Eight impenetrable particles of unequal masses

Point particles of masses 6, 1, 4, 3, 1, 4, 6 and 6 keep that order in a hard box of length 1. H = −Σ(1/mᵢ)∂ᵢ², and ψ vanishes at every contact, so this is a billiard in an 8-simplex. Bound its ground energy E, in units of π².

Bounds are rounded outwards (lower ones down, upper ones up). Percentages come from the printed bounds.

Equal masses m are free fermions with E = 204/m, and adding mass lowers E, so 34 ≤ E ≤ 204.

Let s₀, …, s₈ be the gaps. Their product φ is positive, and its local energy Hφ/φ, whose minimum is a lower bound (Barta), is 1/(3s₀s₁) + 2/(s₁s₂) + 1/(2s₂s₃) + 2/(3s₃s₄) + 2/(s₄s₅) + 1/(2s₅s₆) + 1/(3s₆s₇) + 1/(3s₇s₈). Apply AM–GM with the weights (4, 8, 3, 4, 8, 3, 3, 5)/38. The resulting monomial is least at s = (4, 12, 11, 7, 12, 11, 6, 8, 5)/76, so π²E ≥ 8×38³/(4⁴·5⁵·6⁶·7⁷·8²⁴·11²²·12³⁴·18³·24⁴·30⁵)^(1/38), or E ≥ 43.31.

Dropping the kinetic energy of every (k + 1)-th particle turns it into a wall that may stand anywhere. A block between walls costs e/length², and by Hölder the blocks together cost at least (Σ∛e)³. Unequal blocks are triangles and tetrahedra, certified by finite elements. Their e and all cube roots are rounded down.

k | frozen particles | blocks' masses and e | cost
1 | 1, 3, 5, 7 | (1) 1; (3) 1/3; (4) 1/4; (6) 1/6 | (1 + 0.693 + 0.629 + 0.550)³ ≥ 23.68
1 | 2, 4, 6, 8 | (6) 1/6; (4) 1/4; (1) 1; (6) 1/6 | (0.550 + 0.629 + 1 + 0.550)³ ≥ 20.32
2 | 1, 4, 7 | (1, 4) 2.812; (1, 4) 2.812; (6) 1/6 | (1.411 + 1.411 + 0.550)³ ≥ 38.34
2 | 2, 5, 8 | (6) 1/6; (4, 3) 1.450; (4, 6) 1.031 | (0.550 + 1.131 + 1.010)³ ≥ 19.48
2 | 3, 6 | (6, 1) 2.475; (3, 1) 3.111; (6, 6) 5/6 | (1.352 + 1.459 + 0.941)³ ≥ 52.81
3 | 1, 5 | (1, 4, 3) 6.896; (4, 6, 6) 2.713 | (1.903 + 1.394)³ ≥ 35.83
3 | 2, 6 | (6) 1/6; (4, 3, 1) 6.752; (6, 6) 5/6 | (0.550 + 1.890 + 0.941)³ ≥ 38.64
3 | 3, 7 | (6, 1) 2.475; (3, 1, 4) 6.515; (6) 1/6 | (1.352 + 1.867 + 0.550)³ ≥ 53.54
3 | 4, 8 | (6, 1, 4) 5.466; (1, 4, 6) 5.678 | (1.761 + 1.784)³ ≥ 44.55

Each particle moves in k of its k + 1 rows, so E ≥ 23.68 + 20.32 ≥ 44.00, E ≥ (38.34 + 19.48 + 52.81)/2 ≥ 55.31 and E ≥ (35.83 + 38.64 + 53.54 + 44.55)/3 ≥ 57.52. From above, try Πsᵃ, with a power a for each gap.

gap | adjacent Σ1/m | a | Σ(1/m)/(2a − 1) | mean s
s₀ | 1/6 | 1 | 1/6 | 3/35 = 0.086
s₁ | 1/6 + 1 = 7/6 | 7/4 | 7/15 | 4.5/35 = 0.129
s₂ | 1 + 1/4 = 5/4 | 7/4 | 1/2 | 4.5/35 = 0.129
s₃ | 1/4 + 1/3 = 7/12 | 3/2 | 7/24 | 4/35 = 0.114
s₄ | 1/3 + 1 = 4/3 | 7/4 | 8/15 | 4.5/35 = 0.129
s₅ | 1 + 1/4 = 5/4 | 7/4 | 1/2 | 4.5/35 = 0.129
s₆ | 1/4 + 1/6 = 5/12 | 5/4 | 5/18 | 3.5/35 = 0.100
s₇ | 1/6 + 1/6 = 1/3 | 5/4 | 2/9 | 3.5/35 = 0.100
s₈ | 1/6 | 1 | 1/6 | 3/35 = 0.086

With Σ(2a + 1) = 35 and the fourth column's sum, Dirichlet's integral gives π²E ≤ 34×33×(25/8)/4. A polynomial factor improves on it:

degree | terms | E ≤ | excess over 57.52 | time
0 | 1 | 88.82 | 54% | 6 ms
1 | 9 | 85.76 | 49% | 6 ms
2 | 45 | 79.66 | 38% | 10 ms
3 | 165 | 77.33 | 34% | 60 ms

So 57.52 ≤ E ≤ 77.33, where the lower bound is that of k = 3. The last trial state has the mean gaps (0.074, 0.135, 0.137, 0.110, 0.142, 0.139, 0.098, 0.091, 0.074).